Eight spin-½ electrons on Haldane's sphere at 2l = 10 with V₀ and V₁ repulsion, total spin 0

N = 8 spin-½ electrons share the 11 orbitals of one Landau level on a sphere, a finite shell with l = 5. That is one flux quantum below the value 2l = (3/2) N − 1 of the singlet ν = 2/3 state. With n_m the number of pairs of angular momentum 2l − m (spin triplets for odd m, singlets otherwise), and Haldane's pseudopotentials V_m as coefficients,
H = n₀ + 0.5 n₁.
Bound the lowest energy E with total spin S = 0.

Bounds are rounded outwards (lower ones down, upper ones up), and the certificate's constant down. Gaps come from the printed numbers.

The 11 numbers n_m ≥ 0 sum to 28, of which S(S + 1)/2 + 3N(N − 2)/8 = 18 are triplets. Spread evenly over the pair states they give 6.29, the mean energy of all 32,670 states with S = S_z = 0. The best S = 0 vector in 5,674 occupation states (0.2 s) gives E ≤ 2.95. Gaps to the upper bound are given as shares of the 3.34 gained below that mean.

Minimizing ⟨H⟩ over mean n_m, under conditions that every state obeys, bounds E from below. The rank-k density multipole has the square G_k = 8 + 2 Σ R_k(m) n_m ≥ 0, where the 6j symbol in R_k(m) = 11(−1)^m{5 5 10−m; 5 5 k} makes it a polynomial in x = (10 − m)(11 − m)/60 − 1: R₁ = x, R₂ = (60 x² + x − 20)/39. The spin density gives G′_k = 24 + 2 (Σ_triplet − 3 Σ_singlet) R_k n_m ≥ 0.
The G_k with k ≤ 1 leave the bound at the trivial 0.
With G₁ and G₂ alone, the minimum 0.81 has n₁ = 18/11, n₂ = 10, n₃ = 10 and n₉ = 70/11, where R₂ ≈ −0.115, −0.446, −0.508, 0.900 and G₁ = G₂ = 0.
With G₁, …, G₃ alone, the minimum 1.47 has n₀ ≈ 1.48, n₂ ≈ 8.52, n₃ = 850/79, n₇ ≈ 4.69 and n₉ ≈ 2.55, where R₃ ≈ 0.330, −0.338, 0.062, −0.047, −0.800 and G₁ = G₂ = G₃ = 0.
Each row gives the bound, and the multipole that its minimum violates most (relative to its constant term), both from unrounded n_m.
conditions | E ≥ | gap | worst multipole | time
G_k, k ≤ 1 | 0.00 | 88% | G₂ = −18 | <1 ms
G_k, k ≤ 2 | 0.81 | 64% | G₃ = −9.2 | <1 ms
G_k, k ≤ 3 | 1.47 | 44% | G′₁ = −7.5 | <1 ms
all G_k, G′_k | 1.59 | 41% | all ≥ 0 | 3 ms

A rounded certificate for the full linear program subtracts
0.3181 G₁ + 0.2648 G₂ + 0.0847 G₃ + 0.0156 G′₁ + 0.0008 G′₆ + 0.1168 (triplets − 18)
from H, leaving the constant −3.6320 and pair energies ≥ 0.1865. So E ≥ 28·0.1865 − 3.6320 ≥ 1.59. The best trial state's excess of 1.36 over that sits, by unrounded values, in G′₁ (22%), G₂ (21%), G₃ (20%), n₄ (19%), n₅ (8%) and G₁ (5%), with the other 5% in smaller terms.

For cubic O, O†O + OO† has no three-body part, so it constrains the n_m too. Its positivity for O = a†a†a† (T1: 25 blocks up to 4×4, 30 ms) gives 1.65 (gap 39%). Adding O = a†a†a (T2: 31 blocks up to 11×11, 80 ms) gives 2.56 (gap 12%). In all, 2.56 ≤ E ≤ 2.95, with the lower bound from the run with T2, whose own certificate isn't printed.

The mean n_m for m ≤ 9 at each optimum, and the structure factor from all the unrounded n_m (uncertified):
m | x | spread evenly | linear program | + T1, T2 | best trial
0 | 0.83 | 3.18 | 1.60 | 0.64 | 0.41
1 | 0.50 | 6.22 | 0 | 3.85 | 5.06
2 | 0.20 | 2.58 | 7.49 | 6.52 | 5.78
3 | −0.07 | 4.91 | 12.06 | 5.61 | 4.51
4 | −0.30 | 1.97 | 0 | 1.80 | 2.28
5 | −0.50 | 3.60 | 0 | 3.53 | 3.91
6 | −0.67 | 1.36 | 0 | 0.56 | 1.07
7 | −0.80 | 2.29 | 3.28 | 3.46 | 3.15
8 | −0.90 | 0.76 | 0.85 | 0.39 | 0.40
9 | −0.97 | 0.98 | 2.66 | 1.56 | 1.37
G_k/8 for k = 1, …, 10, linear program: 0, 0, 0, 2.84, 1.99, 0.37, 0.32, 0.66, 0.86, 0.30.
+ T1, T2: 0.00, 0.10, 0.34, 1.23, 1.35, 1.02, 0.92, 0.84, 0.61, 0.44.
Best trial: 0.03, 0.14, 0.40, 0.86, 1.13, 1.07, 0.98, 0.87, 0.68, 0.52.

The same conditions, spin by spin:
S | E ≥ | E ≤
0 | 2.56 | 2.95
1 | 2.64 | 3.00
2 | 2.80 | 3.29
3 | 3.05 | 3.75
4 | 3.67 | 4.32
The ground state must have S = 0, 1 or 2. A Zeeman term −B S_z forces S = 4 when B > 1.27, and can't when 0 ≤ B < 0.22.